Gap of a frustration-free condensate with 4 modes

N bosons with annihilators a, b, c, d have the Hamiltonian H/N, where H = 2B₁†B₁ + B₂†B₂ + B₃†B₃ + 3B₄†B₄ and
B₁ = 2a² − ab
B₂ = 2ab − b²
B₃ = 2ad − bd
B₄ = 2ad − c²
Bound the least nonzero level Δ as N → ∞.

All bounds are rounded outwards (lower ones down, upper ones up). The percentage width comes from the printed bounds.

H is a sum of positive terms hᵢⱼ, one for each pair of particles. On monomials in the creation operators it acts by differentiation, and is an integer matrix. It conserves n(c) + 2n(d). Two particles: H = [[16,−4,0], [−8,6,−4], [0,−2,2]] on a²,ab,b²; H = [[16,−2,−12], [−2,1,0], [−6,0,6]] on ad,bd,c²; and H = 0 on any other pair. So a pair term has norm 21.

Upper bounds. A condensate φ on which every B vanishes has zero energy. Move one boson to an eigenvector of the weighted sum of ∇B∇Bᵀ/|φ|². That state is an eigenstate of H/N up to an error of order 1/√N, so each nonzero eigenvalue x is at least Δ. A search for condensates with low x gave these examples. By amplitudes a:b:c:d,
0:0:0:1 has [[16,−2,0,0], [−2,1,0,0], [0,0,0,0], [0,0,0,0]], x²(x² − 17x + 12) = 0, so Δ ≤ (17 − √241)/2 ≤ 0.737913.
1:2:0:0 has [[24,−12,0,0], [−12,6,0,0], [0,0,0,0], [0,0,0,12]]/5, x²(5x − 12)(x − 6) = 0, so Δ ≤ 12/5.
1:2:8:32 has [[16408,−2060,−3072,384], [−2060,1030,0,0], [−3072,0,768,−96], [384,0,−96,12]]/1093, x²(1194649x² − 19912274x + 16673640) = 0, so Δ ≤ 0.8843.
1:2:2:2 has [[88,−20,−48,24], [−20,10,0,0], [−48,0,48,−24], [24,0,−24,12]]/13, x²(169x² − 2054x + 3480) = 0, so Δ ≤ (79 − √2761)/13 ≤ 2.035.
1:2:4:8 has [[1048,−140,−384,96], [−140,70,0,0], [−384,0,192,−48], [96,0,−48,12]]/85, x²(1445x² − 22474x + 25032) = 0, so Δ ≤ 1.208.

Lower bounds. H² sums products of pair terms that coincide (≥ 0), share one particle (T) or are disjoint (R ≥ 0). If T + tR ≥ κH for n particles and some fixed t, averaging over the n-subsets of N particles gives T + tR(n − 3)/(N − 3) ≥ κH(N − 2)/(n − 2). For large N the left side is at most H², so Δ ≥ κ/(n − 2). For n = 3, κ is the least generalized eigenvalue away from the zero mode. On the classes of connected states on which H acts:
a³,a²b,ab²,b³: H = [[48,−8,0,0], [−24,28,−12,0], [0,−12,14,−12], [0,0,−4,6]], T = [[1632,−432,80,0], [−1296,680,−296,96], [240,−296,224,−144], [0,32,−48,48]], 3κ³ − 174κ² + 2568κ − 9280 = 0, κ = 5.415
a²c,abc,b²c: H = [[16,−4,0], [−8,6,−4], [0,−2,2]], T = [[0,0,0], [0,0,0], [0,0,0]], κ² = 0, κ = 0
a²d,abd,ac²,b²d,bc²: H = [[48,−6,−12,0,0], [−12,23,0,−8,−12], [−12,0,6,0,0], [0,−4,0,4,0], [0,−6,0,0,6]], T = [[1568,−304,−384,32,72], [−608,292,120,−116,−84], [−384,60,72,0,0], [32,−58,0,26,24], [72,−42,0,24,0]], 6κ⁴ − 191κ³ − 876κ² + 16620κ + 31536 = 0, κ = −9.308
acd,bcd,c³: H = [[16,−2,−36], [−2,1,0], [−6,0,18]], T = [[144,0,−432], [0,0,0], [−72,0,216]], κ(κ − 12) = 0, κ = 0
ad²,bd²,c²d: H = [[32,−4,−12], [−4,2,0], [−12,0,6]], T = [[520,−68,−192], [−68,10,24], [−192,24,72]], κ² − 17κ + 12 = 0, κ = (17 − √241)/2
That proves nothing.
For n = 4, t = 1, κ is the least generalized eigenvalue away from the zero mode. On the worst classes of connected states on which H acts:
a³d,a²bd,a²c²,ab²d,abc²,b³d,b²c²: H = [[96,−10,−12,0,0,0,0], [−30,61,0,−16,−12,0,0], [−18,0,22,0,−4,0,0], [0,−16,0,32,0,−18,−12], [0,−12,−8,0,12,0,−4], [0,0,0,−6,0,9,0], [0,0,0,−6,−2,0,8]], T + R = [[7872,−1360,−1152,144,168,0,0], [−4080,3312,432,−1212,−612,240,240], [−1728,216,336,0,−48,0,0], [432,−1212,0,954,192,−540,−216], [504,−612,−96,192,144,0,−48], [0,80,0,−180,0,138,48], [0,120,0,−108,−24,72,24]], κ = −1.649
a²cd,abcd,ac³,b²cd,bc³: H = [[48,−6,−36,0,0], [−12,23,0,−8,−36], [−12,0,18,0,0], [0,−4,0,4,0], [0,−6,0,0,18]], T + R = [[1856,−304,−1584,32,216], [−608,436,360,−116,−684], [−528,60,432,0,0], [32,−58,0,26,72], [72,−114,0,24,216]], 6κ⁴ − 335κ³ + 3708κ² + 4524κ − 50400 = 0, κ = −3.654
a²d²,abd²,ac²d,b²d²,bc²d,c⁴: H = [[80,−8,−12,0,0,0], [−16,40,0,−12,−12,0], [−24,0,22,0,−2,−72], [0,−6,0,6,0,0], [0,−12,−2,0,7,0], [0,0,−6,0,0,36]], T + R = [[5200,−804,−960,80,120,864], [−1608,1194,192,−384,−300,0], [−1920,192,768,0,−24,−2592], [80,−192,0,76,48,0], [240,−300,−24,96,84,0], [144,0,−216,0,0,1080]], 102κ⁵ − 12593κ⁴ + 469224κ³ − 5821428κ² + 9930672κ − 1966464 = 0, κ = 0.2279
acd²,bcd²,c³d: H = [[32,−4,−36], [−4,2,0], [−12,0,18]], T + R = [[808,−68,−1008], [−68,10,72], [−336,24,432]], κ² − 29κ + 72 = 0, κ = (29 − √553)/2
ad³,bd³,c²d²: H = [[48,−6,−12], [−6,3,0], [−18,0,6]], T + R = [[1560,−204,−384], [−204,30,48], [−576,72,144]], κ² − 34κ + 48 = 0, κ = 17 − √241
That proves nothing.

Lower bounds on Δ as n grows. Knabe's version uses only the n-particle gap ε and the pair term's norm, and the other columns are κ/(n − 2):
n | largest matrix | gap ε of H ≥ | Knabe (ε − 21)/(n − 2) | t = 0 | t = 1 | t = 100 | seconds
3 | 5 | 2.911 | none | fails (≈ −9.3) | fails (≈ −9.3) | fails (≈ −9.3) | 0.02
4 | 7 | 3.715 | none | fails (≈ −1.8) | fails (≈ −1.8) | fails (≈ −1.8) | 0.03
5 | 9 | 4.488 | none | fails (≈ −0.60) | fails (≈ −0.22) | 0.153 | 0.05
7 | 15 | 6 | none | 0.0371 | 0.486 | 0.737912 | 0.1
10 | 26 | 8.238 | none | 0.552 | 0.737912 | 0.737912 | 0.2
15 | 51 | 11.94 | none | 0.737912 | 0.737912 | 0.737912 | 0.4
25 | 126 | 19.33 | none | 0.737912 | 0.737912 | 0.737912 | 1

So 0.737912 ≤ Δ ≤ 0.737913, a width of under 0.001% of the upper bound. A worst state (uncertified) at n = 25, t = 100 has mean composition ≈0:3:1:96%, against 0:0:0:100% for the best condensate above.